Bounds on the spin states of a dimer of face-sharing t₂g ions with five electrons

The cluster has six orbitals and five electrons, with model parameters in eV:
- ion A: orbitals a, e and e′ at ε = 0, with e and e′ raised by 0.5; U = 2, J = 0.3
- ion B: orbitals a, e and e′ at ε = −2, with e and e′ raised by 0.5; U = 2, J = 0.3
Each atom has Σ εᵢnᵢ + U Σ nᵢ↑nᵢ↓, plus Kanamori's (U − 5J/2)nᵢnⱼ − 2J Sᵢ·Sⱼ + J(c†ᵢ↑c†ᵢ↓cⱼ↓cⱼ↑ + h.c.) for each pair of its orbitals. The hopping −t Σσ (c†ᵢσ cⱼσ + h.c.) has t = 0.6 for A(a)–B(a); t = −0.15 for A(e)–B(e) and A(e′)–B(e′).

E(S) is this finite model's lowest energy with total spin S, measured from −0.1 eV, the rounded minimum without hopping. Which spin is lowest, and how much of the Hilbert space does a proof need?

Bounds are rounded outwards (lower ones down, upper ones up, after a tiny safety margin that can shift even round values). Unless stated otherwise, differences and percentages come from the printed numbers.

Write n(s) for an atom with n electrons and spin s. The atomic multiplets used below are
- A: 1(1/2) at 0 and 0.5; 2(1) at 1.6 and 2.1; 2(0) at 1.874, 2.2 and 2.7; 3(3/2) at 4.3; 3(1/2) at 4.917 and 5.2
- B: 2(1) at −2.4 and −1.9; 2(0) at −1.3; 3(3/2) at −1.7; 3(1/2) at −1.083, −0.8 and 0.083; 4(1) at 1.1 and 1.6; 4(0) at 1.7

Sort the states of spin S into classes by the multiplet on each atom. If a state's parts have lengths xₖ, then ⟨H⟩ ≥ Σ fₖxₖ² − 2Σ τₖₗxₖxₗ, where fₖ is class k's atomic energy and τₖₗ, for l < k, is the norm of the hopping between two classes. So this comparison matrix's lowest eigenvalue bounds E(S) from below. H also conserves the parity of the electron count in each of {A(a), B(a)}, {A(e), B(e)} and {A(e′), B(e′)}, so each parity sector can have its own matrix, and E(S) is at least the least of their bounds. Numerically a lowest state lies in (even, even, odd) for S = 1/2 and 5/2 and (even, odd, even) for S = 3/2. There the matrix has 40 classes for S = 1/2, 16 classes for S = 3/2 and two classes for S = 5/2, of which the table lists the main ones.

class | A B | f | τ to earlier rows, S = 1/2 | τ to earlier rows, S = 3/2 | τ to earlier rows, S = 5/2 | x² at the bound, S = 1/2 | true weight
1 | 2(1) 3(3/2) | 0 | – | – | – | 0.711 | 0.799
2 | 2(0) 3(3/2) | 0.6 | no such state | – | no such state | – | –
3 | 2(1) 3(1/2) | 0.9 | – | – | no such state | 0.043 | 0.010
4 | 2(1) 3(1/2) | 1.117 | – | – | no such state | 0.006 | 0.001
5 | 2(0) 3(1/2) | 1.5 | – | no such state | no such state | 0.029 | 0.015
6 | 1(1/2) 4(1) | 1.6 + 0.1 = 1.7 | 0.173 to 1, 0.0810 to 3, 0.140 to 5 | 0.137 to 1, 0.106 to 2, 0.162 to 3 | no such state | 0.015 | 0.010
7 | 1(1/2) 4(1) | 0.5 + 1.1 + 0.1 = 1.7 | 0.693 to 1, 0.245 to 3, 0.0723 to 4, 0.424 to 5 | 0.548 to 1, 0.424 to 2, 0.490 to 3, 0.145 to 4 | no such state | 0.113 | 0.111
8 | 2(0) 3(1/2) | 1.717 | 0.177 to 7 | no such state | no such state | 0.005 | 0.003
9 | 3(3/2) 2(1) | 2 | 0.0500 to 1, 0.187 to 3, 0.668 to 4 | 0.100 to 1, 0.148 to 3, 0.528 to 4 | 0.150 to 1 | 0.003 | 0.001
10 | 2(0) 3(1/2) | 2.057 | 0.679 to 6, 0.00989 to 7 | no such state | no such state | 0.003 | 0.002
11 | 1(1/2) 4(0) | 2.3 | 0.735 to 3, 0.177 to 4, 0.424 to 5, 0.145 to 8, 0.00807 to 10 | no such state | no such state | 0.009 | 0.0002
12 | 3(1/2) 2(1) | 2.9 | 0.187 to 1, 0.0750 to 3, 0.236 to 4, 0.173 to 5, 0.708 to 8 | 0.148 to 1, 0.168 to 2, 0.150 to 3, 0.472 to 4 | no such state | 0.008 | 0.004
13 | 3(1/2) 2(1) | 3.117 | 0.668 to 1, 0.236 to 3, 0.00534 to 4, 0.409 to 5, 0.0131 to 8, 0.173 to 10 | 0.528 to 1, 0.409 to 2, 0.472 to 3, 0.0107 to 4 | no such state | 0.038 | 0.037
14 | 3(1/2) 2(0) | 3.717 | 0.708 to 3, 0.0131 to 4, 0.409 to 5, 0.0107 to 8, 0.141 to 10 | no such state | no such state | 0.003 | 0.00007
the rest | … | … | … | … | … | 0.014 | 0.007

With their entries unrounded, the whole matrices' lowest eigenvalues are at least −0.494, −0.386 and −0.012. Next, keep all states below a cut in f. Alone they give an upper bound. Keeping their coupling to the rest, whose own block is replaced by floors from its comparison matrix, gives a lower bound. For S = 1/2 the cuts keep 15, 111, 179 and 207 of 210 states. The last row is a verified diagonalization, and the others took 0.8 s in all.

method | E(1/2) | E(3/2) | E(5/2)
classes by charge alone | ≥ −0.904 | ≥ −0.716 | ≥ −0.167
classes by multiplet | ≥ −0.494 | ≥ −0.386 | ≥ −0.012
classes by multiplet and parity | ≥ −0.494 | ≥ −0.386 | ≥ −0.012
cut at 1 eV | [−0.494, 0.001] | [−0.386, 0.001] | [−0.012, 0.001]
cut at 3 eV | [−0.459, −0.299] | [−0.353, −0.226] | [−0.012, −0.011]
cut at 6 eV | [−0.450, −0.447] | [−0.353, −0.351] | [−0.012, −0.011]
cut at 10 eV | [−0.450, −0.449] | [−0.353, −0.352] | [−0.012, −0.011]
all states | [−0.4492, −0.4491] | [−0.3526, −0.3525] | [−0.0112, −0.0111]

For S = 1/2 the multiplet bound in the sector shown misses the last row's upper end by 0.0449 eV, or 10% of |E(1/2)|, which measures the gain from hopping. Making the true state's couplings between classes all negative accounts for 11% of the unrounded slack; that part is interference around loops of classes. The ground state is a doublet, and the quartet is 96.5 to 96.7 meV higher. Given its upper bound, the rows down to classes by multiplet already exclude the other spins shown. Successive intervals from S = 1/2 are in the ratio 1 : 3.53, where a Heisenberg coupling gives 1 : 5/3 and pure double exchange gives equal ones.

With every hopping scaled, the bound by multiplet and parity and a numerical eigenvector give these brackets.

factor | E(1/2) | E(3/2) | E(5/2) | width/|E(1/2)|
0.25 | [−0.02936, −0.02925] | [−0.01911, −0.01891] | [−0.00071, −0.00070] | 0.38%
0.5 | [−0.1184, −0.1164] | [−0.0824, −0.0794] | [−0.00281, −0.00280] | 1.7%
1.5 | [−1.140, −0.941] | [−0.886, −0.798] | [−0.02501, −0.02499] | 21%
2 | [−1.946, −1.533] | [−1.479, −1.331] | [−0.06205, −0.06204] | 27%